Forces and potentials from energy bounds for ¹A₁, ³A₁ and ³B₂ in HeH₃³⁺ (triangle with a long tail, R = 1.5 bohr)

Two electrons move in the continuum around fixed nuclei: H(1), H(2) and H(3) form an equilateral triangle of side R, and He is a distance 2R beyond H(3), on the line from the triangle's centre, where R = 1.5. In atomic units Ĥ = h₁ + h₂ + 1/r₁₂, with h = −∇²/2 − 1/r_H(1) − 1/r_H(2) − 1/r_H(3) − 2/r_He. Energies omit the nuclear repulsion, 3·1/1.5 + 2/3 + 2·2/4.364 ≈ 3.583. The point group is C2v, with H(1) at (0, 0.75, −1.98), H(2) at (0, −0.75, −1.98), H(3) at (0, 0, −0.68) and He at (0, 0, 2.32). In each of the sectors ¹A₁ (totally symmetric), ³A₁ and ³B₂ (transforming like y), the levels are E₀ ≤ E₁ ≤ …, with each multiplet counted once. What does an enclosure of E₀ prove about the exact state?

Bounds are rounded outwards (lower ones and ρ down, upper ones up), and the factor 2λ + 2c − s is rounded up. Relative widths come from the printed numbers.

Certified lower bounds on the levels of h include −2.8028 (1a₁), −2.5723 (2a₁), −1.7660 (3a₁), −1.6374 (1b₂) and −1.2622 (2b₂). Their sums bound the levels of Ĥ, as the repulsion is positive. Bazley's projection, 1/r₁₂ ≥ (Q r₁₂ Q)⁻¹ with Q spanned by the pairs of 29 orbitals, restores part of it:

sector | some low configurations without repulsion | Bazley's E₀ ≥ | Bazley's E₁ ≥
¹A₁ | (1a₁)² −5.6056, 1a₁ 2a₁ −5.3751, (2a₁)² −5.1446 | −5.1051 | −4.6066
³A₁ | 1a₁ 2a₁ −5.3751, 1a₁ 3a₁ −4.5688, 2a₁ 3a₁ −4.3383 | −5.1011 | −4.2426
³B₂ | 1a₁ 1b₂ −4.4402, 2a₁ 1b₂ −4.2097, 1a₁ 2b₂ −4.0650 | −4.1883 | −3.7490

A normalized ψ of K correlated Gaussians has λ = ⟨Ĥ⟩ and r = (Ĥ − λ)ψ. Even with half its kinetic energy, h is certified to stay above −6. So with T the electrons' kinetic energy and any s > 0, Ĥ + c ≥ (T + s)/2 for c = 12 + s/2. Given ρ ≤ E₁ and μ ≥ ⟨r|(Ĥ + c)⁻¹|r⟩, the weighted Temple inequality bounds λ − E₀ by ε = μ(ρ + c)/(ρ − λ). Where Bazley's bound on E₀ is closer, ε is the distance to that. The part χ of ψ orthogonal to the exact state lies above ρ and has ⟨χ|Ĥ − E₀|χ⟩ ≤ ε, so ‖χ‖² ≤ b = ε/(ρ − λ) and ⟨χ|T|χ⟩ ≤ τ = 2ε + (2λ + 2c − s)b. By hydrogen's inequality ⟨χ|1/r|χ⟩ ≤ ‖χ‖‖∇χ‖, its 1/r₁₂ is at most √(bτ), and its Σ1/r over both electrons twice that. For an operator A ≥ 0, √⟨A⟩ obeys the triangle inequality, so the exact mean lies between the two values (√⟨ψ|A|ψ⟩ ± √⟨χ|A|χ⟩)², once the larger is divided by 1 − b. Each step is rounded outwards, with μ covering the rounding of λ, and each ± has one more unit in its last digit for the rounding of the root before it.

¹A₁ has ρ = −4.607, s = 2 and c = 13. Some smaller bases give:

K | λ | μ | ε | b | τ | √(T in ψ) ± √τ | exact T
32 | −5.1010 | 0.00163 | 0.0041 | 0.00830 | 0.123 | 1.685 ± 0.352 | [1.7, 4.2]
64 | −5.10165 | 0.000204 | 0.00345 | 0.00698 | 0.104 | 1.685 ± 0.324 | [1.8, 4.1]
128 | −5.101727 | 1.96×10⁻⁵ | 0.000333 | 0.000674 | 0.00997 | 1.6845 ± 0.1000 | [2.51, 3.19]

At K = 256 (70 s), λ = −5.1017339 and μ = 2.12×10⁻⁶. Rounding up, ε = 0.0000360, b = 0.0000360/0.4947339 = 7.28×10⁻⁵, τ = 2·0.0000360 + 13.80·7.28×10⁻⁵ = 0.00108 and √(bτ) = 0.000281.

A | mean in ψ | its root ± √(bound in χ) | exact mean | relative width
T | 2.83757 | 1.6845 ± 0.0330 | [2.72, 2.96] | 8.5%
1/r₁₂ | 0.27440 | 0.5238 ± 0.0169 | [0.256, 0.293] | 13%
Σ1/r_H(1) | 1.17241 | 1.0828 ± 0.0239 | [1.12, 1.23] | 9.4%
Σ1/r_H(3) | 1.35524 | 1.1641 ± 0.0239 | [1.30, 1.42] | 8.9%
Σ1/r_He | 2.25682 | 1.5023 ± 0.0239 | [2.18, 2.33] | 6.6%

³A₁ has ρ = −4.243, s = 2 and c = 13. Some smaller bases give:

K | λ | μ | ε | b | τ | √(T in ψ) ± √τ | exact T
32 | −5.0975 | 0.000989 | 0.0036 | 0.00422 | 0.0655 | 1.693 ± 0.257 | [2.0, 3.9]
64 | −5.09797 | 0.000105 | 0.00108 | 0.00127 | 0.0197 | 1.693 ± 0.142 | [2.40, 3.38]
128 | −5.098010 | 9.97×10⁻⁶ | 0.000103 | 0.000121 | 0.00188 | 1.6927 ± 0.0435 | [2.71, 3.02]

At K = 256 (77 s), λ = −5.0980140 and μ = 1.43×10⁻⁶. Rounding up, ε = 0.0000147, b = 0.0000147/0.8550140 = 1.72×10⁻⁵, τ = 2·0.0000147 + 13.81·1.72×10⁻⁵ = 0.000267 and √(bτ) = 6.78×10⁻⁵.

A | mean in ψ | its root ± √(bound in χ) | exact mean | relative width
T | 2.86529 | 1.6927 ± 0.0165 | [2.80, 2.93] | 4.5%
1/r₁₂ | 0.269446 | 0.51908 ± 0.00825 | [0.260, 0.279] | 7.1%
Σ1/r_H(1) | 1.17891 | 1.0858 ± 0.0118 | [1.153, 1.205] | 4.4%
Σ1/r_H(3) | 1.35262 | 1.1630 ± 0.0118 | [1.325, 1.381] | 4.1%
Σ1/r_He | 2.26115 | 1.5037 ± 0.0118 | [2.225, 2.297] | 3.2%

³B₂ has ρ = −3.749, s = 5 and c = 14.5. Some smaller bases give:

K | λ | μ | ε | b | τ | √(T in ψ) ± √τ | exact T
32 | −4.1849 | 0.000745 | 0.0034 | 0.00780 | 0.129 | 1.744 ± 0.361 | [1.9, 4.5]
64 | −4.18534 | 0.000116 | 0.00286 | 0.00656 | 0.109 | 1.744 ± 0.332 | [1.9, 4.4]
128 | −4.185393 | 1.44×10⁻⁵ | 0.000355 | 0.000814 | 0.0135 | 1.744 ± 0.118 | [2.64, 3.47]

At K = 256 (66 s), λ = −4.1853994 and μ = 2.51×10⁻⁶. Rounding up, ε = 0.0000619, b = 0.0000619/0.4363994 = 0.000142, τ = 2·0.0000619 + 15.63·0.000142 = 0.00235 and √(bτ) = 0.000578.

A | mean in ψ | its root ± √(bound in χ) | exact mean | relative width
T | 3.04093 | 1.7438 ± 0.0486 | [2.87, 3.22] | 12%
1/r₁₂ | 0.24561 | 0.4956 ± 0.0242 | [0.222, 0.271] | 20%
Σ1/r_H(1) | 1.04573 | 1.0226 ± 0.0341 | [0.97, 1.12] | 14%
Σ1/r_H(3) | 0.92886 | 0.9638 ± 0.0341 | [0.86, 1.00] | 15%
Σ1/r_He | 2.22581 | 1.4919 ± 0.0341 | [2.12, 2.33] | 9.4%

The total energy E is E₀ ∈ [λ − ε, λ] plus the centres' own [3.5832, 3.5833]. The virial theorem gives the force on a uniform stretch, −R dE/dR = E + ⟨T⟩:

state | E | E + ⟨T⟩ | dE/dR | the frame tends to
¹A₁ | [−1.5186, −1.5184] | [1.2014, 1.4416] | [−0.97, −0.80] | expand
³A₁ | [−1.5149, −1.5147] | [1.2851, 1.4153] | [−0.944, −0.856] | expand
³B₂ | [−0.6023, −0.6020] | [2.2677, 2.6180] | [−1.75, −1.51] | expand

The exact means are ordered (with chains of overlapping ones in braces) as follows.
T: {¹A₁, ³A₁, ³B₂}
1/r₁₂: {³B₂, ¹A₁, ³A₁}
Σ1/r_H(1): {³B₂, ¹A₁, ³A₁}, where ³B₂ lies below ³A₁
Σ1/r_H(3): ³B₂ < {¹A₁, ³A₁}
Σ1/r_He: {³B₂, ¹A₁, ³A₁}